Temple and Schur bounds for Fe₄ as a sulfide-bridged chain

Sites 1, 4 are Fe³⁺ (s = 5/2); sites 2, 3 are Fe²⁺ (s = 2). H = Σ J Sᵢ·Sⱼ over 3 bonds (model values, cm⁻¹):
J = 150 on 1–2
J = 130 on 3–4
J = 40 on 2–3
Bound E(S), the lowest energy of total spin S, and find the ground state's spin.

Bounds are rounded outwards (lower ones down, upper ones up), and the squared elements w and the terms of Schur's sum are rounded up. Errors and differences come from the printed numbers.

With S(…) summing spins, H is H₀ = 150 S₁·S₂ + 130 S₃·S₄ plus V = 40 S₂·S₃. If S(1,2) and S(3,4) have spins a and b, H₀ has Kambe's levels ε = 75 a(a+1) + 65 b(b+1) − 2065. Also 40 S₂·S₃ ≥ −40×2×(2 + 1) = −240.

By Weyl, a sector's nth level is at least its nth ε − 240; ρ is this bound for n = 2. Its first Kambe state has ⟨H⟩ = η ≥ E, where each bond of V adds J × projection factors × the dot product of the groups it joins. V's squared elements w to other states follow from 6j symbols, and only nonzero ones are listed. Temple gives E ≥ η − Σw/(ρ − η) if η < ρ. The Schur complement gives E ≥ L if L < ρ and Σ w/(ε − 240 − L) ≤ η − L.

S = 0, 5 multiplets: (a, b) = (1/2, 1/2) at ε = −1960, (3/2, 3/2) at −1540, (5/2, 5/2) at −840, (7/2, 7/2) at 140, …
  η = −1960 + 40×(−4/3)×(−4/3)×(−3/4) = −6040/3, between −2013.34 and −2013.33, and ρ = −1780.
  To (3/2, 3/2) at −1540: w = 40²×98/9 < 17423
  Temple: E ≥ −2013.34 − 17423/233.33 ≥ −2088.1.
  Schur: L = −2072.9 works, as 17423/292.9 ≤ 59.49 ≤ 59.56.

S = 1, 13 multiplets: (a, b) = (1/2, 1/2) at ε = −1960, (1/2, 3/2) at −1765, (3/2, 1/2) at −1735, (3/2, 3/2) at −1540, …
  η = −1960 + 40×(−4/3)×(−4/3)×(1/4) = −17480/9, between −1942.23 and −1942.22, and ρ = −2005.
  To (1/2, 3/2) at −1765: w = 40²×224/81 < 4425
  To (3/2, 1/2) at −1735: w = 40²×224/81 < 4425
  To (3/2, 3/2) at −1540: w = 40²×490/81 < 9680
  Temple fails, as η ≥ ρ.
  Schur: L = −2078.2 works, as 4425/73.2 + 4425/103.2 + 9680/298.2 ≤ 60.46 + 42.88 + 32.47 = 135.81 ≤ 135.97.

S = 2, 18 multiplets: (a, b) = (1/2, 3/2) at ε = −1765, (3/2, 1/2) at −1735, (3/2, 3/2) at −1540, (1/2, 5/2) at −1440, …
  η = −1765 + 40×(−4/3)×(2/15)×(3/4) = −5311/3, between −1770.34 and −1770.33, and ρ = −1975.
  To (3/2, 1/2) at −1735: w = 40²×49/9 < 8712
  To (3/2, 3/2) at −1540: w = 40²×28/225 < 199.2
  To (1/2, 5/2) at −1440: w = 40²×64/25 = 4096
  To (3/2, 5/2) at −1215: w = 40²×98/25 = 6272
  Temple fails, as η ≥ ρ.
  Schur: L = −2014.7 works, as 8712/39.7 + 199.2/234.7 + 4096/334.7 + 6272/559.7 ≤ 219.45 + 0.85 + 12.24 + 11.21 = 243.75 ≤ 244.36. Weyl's −2005 is better.

Diagonalization certifies −2048.598 ≤ E(0) ≤ −2048.597. Errors from that upper end, relative to η − E ≈ −2013.33 + 2048.597 = 35.267, with Schur and Ritz keeping the lowest Kambe states exactly:
  Weyl: ≥ −2200 (429%)
  Temple: ≥ −2088.1 (112%)
  1 state: ≥ −2072.9 (69%), ≤ −2013.33 (100%)
  2 states: ≥ −2048.76 (0.46%), ≤ −2047.82 (2.2%)
  3 states: ≥ −2048.598 (<0.01%), ≤ −2048.594 (<0.01%)
Second-order perturbation theory, −2013.33 − 17423/420 ≈ −2054.8, is too low by 18% of η − E.

For other spins Weyl gives E(3) ≥ −1780 from (3/2, 3/2), E(4) ≥ −1455 from (3/2, 5/2), E(5) ≥ −1080 from (5/2, 5/2), and no less for the rest. That leaves S = 0 and 1 open. With every sector diagonalized, E(0) ≤ −2048.597 and any other spin has E ≥ −2007.01, so 0 is lowest, by at least 41.587 cm⁻¹.